Free energy of the lattice gas with at most three particles to a bond on the medial bow-tie lattice

The infinite medial bow-tie lattice has sites A to E in each cell (x,y). The bonds are A–B, A–C, A–D(0,−1), A–E(0,−1), B–C, B–C(−1,0), B–D, C–E, D–E, D–E(−1,0) and their translates, where a bare letter means cell 0. Each site holds n = 0 to 3 particles, and cᵢⱼ is 1 if nᵢ + nⱼ > 3 and otherwise 0. The Boltzmann weight has a factor (1 − cᵢⱼ) for each bond and 5^nᵢ for each site. Z sums these weights on a box of N sites with free boundaries. Bound p = lim (ln Z)/N, which is −βf per site.

Bounds are rounded outwards (lower ones down, upper ones up). Gaps and percentages come from the printed numbers.

Give the states 0, 1, 2, 3 independent probabilities (1/6, 5/6, 0, 0) on A, B and E; (1/30, 1/6, 4/5, 0) on C and D, which breaks no exclusion. By Gibbs–Bogoliubov, p is at least any state's entropy plus its mean log weight, here 0.5065 + (181/150) ln 5, so p ≥ 2.4485.

Order the sites by y, then x, then letter, and write the weight as a product of one factor W per site, which depends on that site and on a few earlier ones, its shield. Summing over the last site turns its W into a number R(shield), and so on backwards, so each site multiplies Z by between min R and max R. Moving a positive factor from some sites in one W to their translates in another leaves p unchanged, and can make R more even. Each site is numbered 0, and its shield 1, 2, … is the first k of its list.
A: E(0,−1), D(0,−1), C(−1,0), E(−1,0), D(1,−1)
B: A, C(−1,0), E(−1,0), D(1,−1), E(1,−1)
C: B, A, D(1,−1), E(1,−1), E(−1,0)
D: B, E(−1,0), C, D(−1,0), D(1,−1)
E: D, C, D(1,−1), E(1,−1), D(−1,0)
States that break an exclusion within the shield cannot occur, and are left out.

With nothing moved, only the sites that interact with site 0 matter.
A: With the exclusion already obeyed on 1–2, W = (1 − c₀₁)(1 − c₀₂) · 5^n₀, so R(00) = 1 + 5 + 25 + 125 = 156, R(01) = R(10) = R(11) = 1 + 5 + 25 = 31, R(03) = R(30) = 1, and otherwise R = 6.
B: W = (1 − c₀₁)(1 − c₀₂) · 5^n₀, so R(00) = 1 + 5 + 25 + 125 = 156, R(01) = R(10) = R(11) = 1 + 5 + 25 = 31, R(02) = R(12) = R(20) = R(21) = R(22) = 1 + 5 = 6, and otherwise R = 1.
C: With the exclusion already obeyed on 1–2, W = (1 − c₀₁)(1 − c₀₂) · 5^n₀, so R(00) = 1 + 5 + 25 + 125 = 156, R(01) = R(10) = R(11) = 1 + 5 + 25 = 31, R(03) = R(30) = 1, and otherwise R = 6.
D: W = (1 − c₀₁)(1 − c₀₂) · 5^n₀, so R(00) = 1 + 5 + 25 + 125 = 156, R(01) = R(10) = R(11) = 1 + 5 + 25 = 31, R(02) = R(12) = R(20) = R(21) = R(22) = 1 + 5 = 6, and otherwise R = 1.
E: W = (1 − c₀₁)(1 − c₀₂) · 5^n₀, so R(00) = 1 + 5 + 25 + 125 = 156, R(01) = R(10) = R(11) = 1 + 5 + 25 = 31, R(02) = R(12) = R(20) = R(21) = R(22) = 1 + 5 = 6, and otherwise R = 1.
Hence 1 × 1 × 1 × 1 × 1 ≤ e^(5p) ≤ 156 × 156 × 156 × 156 × 156, and 0.000 ≤ p ≤ 5.050.

At k = 2, move factors from 2 of E to 0 of C; 2 of A to 0 of D; 1 of A to 0 of E; 2 of C to 0 of A; 1 of C to 0 of B; 1 of D to 0 of B; 2 of D to 0 of E and 1 of E to 0 of D.
A: With the exclusion already obeyed on 1–2, W = (1 − c₀₁)(1 − c₀₂) · 5^n₀ · (4/3)^(n₁² + n₂²) · (2/3)^(n₀²), so R(00) = 1 + 3.33 + 4.94 + 3.25 = 12.52, R(01) = R(10) = 1.333 + 4.444 + 6.584 ≈ 12.36, R(02) = R(20) = 3.160 + 10.535 ≈ 13.70, R(03) = R(30) = 13.32, R(11) = 1.778 + 5.926 + 8.779 ≈ 16.48, R(12) = R(21) = 4.21 + 14.05 = 18.26.
B: W = (1 − c₀₁)(1 − c₀₂) · 5^n₀ · (5/8)^(n₀²) · (6/7)^(n₀²), so R(00) = 1 + 2.679 + 2.059 + 0.454 = 6.192, R(01) = R(10) = R(11) = 1 + 2.679 + 2.059 = 5.738, R(02) = R(12) = R(20) = R(21) = R(22) = 1 + 2.679 = 3.679, and otherwise R = 1.000.
C: With the exclusion already obeyed on 1–2, W = (1 − c₀₁)(1 − c₀₂) · 5^n₀ · (4/3)^n₀ · (3/2)^(n₂²) · (8/5)^(n₁²) · (4/5)^(n₀²), so R(00) = 64.31, R(01) = 36.81, R(02) = 5.06 + 27.00 = 32.06, R(03) = 38.44, R(10) = 39.26, R(11) = 58.89, R(12) = 51.30, R(20) = 41.51, R(21) = 62.26, R(30) = 68.72.
D: W = (1 − c₀₁)(1 − c₀₂) · 5^n₀ · (3/4)^(n₀²) · (7/6)^(−n₀² + n₁² + n₂²), so R(00) = 10.83, R(01) = R(10) = 9.898, R(02) = R(20) = 7.807, R(03) = R(30) = 4.004, R(11) = 11.55, R(12) = R(21) = 9.109, R(13) = R(31) = 4.672, R(22) = 14.46, R(23) = R(32) = 7.418, R(33) = 16.03.
E: W = (1 − c₀₁)(1 − c₀₂) · 5^n₀ · (3/4)^(n₀² + n₂) · (6/7)^(n₀² − n₁²) · (5/4)^(n₂²), so R(00) = 10.83, R(01) = 7.954, R(02) = 5.787, R(03) = 3.143, R(10) = 9.898, R(11) = 9.279, R(12) = 6.752, R(13) = 3.667, R(20) = 7.807, R(21) = 7.320, R(22) = 10.72, R(23) = 5.823, R(30) = 4.004, R(31) = 3.754, R(32) = 5.499, R(33) = 12.59.
Hence, rounding outwards, 12.36 × 1.000 × 32.06 × 4.004 × 3.143 ≤ e^(5p) ≤ 18.27 × 6.192 × 68.72 × 16.04 × 12.59, and 1.702 ≤ p ≤ 2.854.

Next, arbitrary moved factors are optimized for each side separately, the lower one by a local search. The upper bound is then the Markov entropy decomposition, which replaces the entropy per site by that of a site given its shield. Gaps are relative to Δ ≈ 2.53, the midpoint of the best bounds.
k | shield states | p ≥ | p ≤ | gap/Δ | time
2 | 68 | 2.493 | 2.625 | 5.2% | 0.3 s
3 | 224 | 2.493 | 2.569 | 3.0% | 0.4 s
4 | 620 | 2.493 | 2.564 | 2.8% | 0.8 s
5 | 2,140 | 2.498 | 2.552 | 2.1% | 8 s

The Bethe approximation, 2.5664, lies 0.57% of Δ above the best upper bound. At k = 3, the upper bound is 5.050 with nothing moved, 2.638 with one-site factors and 2.569 with pairs, as with all factors.

The local distribution that attains the k = 5 upper bound has, uncertified, ⟨nᵢ⟩ = 1.173, against 1.207 in the product state. With the weight 5^(nᵢ) changed to w^(nᵢ), w = 15/4 gives p ≤ 2.222 and w = 20/3 gives p ≤ 2.897. As p is convex in ln w, with slope ⟨nᵢ⟩, chords to p ≥ 2.498 prove 0.95 ≤ ⟨nᵢ⟩ ≤ 1.39, averaged over sites. For the entropy s = p − ⟨nᵢ⟩ ln(5) that means 0.26 ≤ s ≤ 1.03, out of ln 4 = 1.386.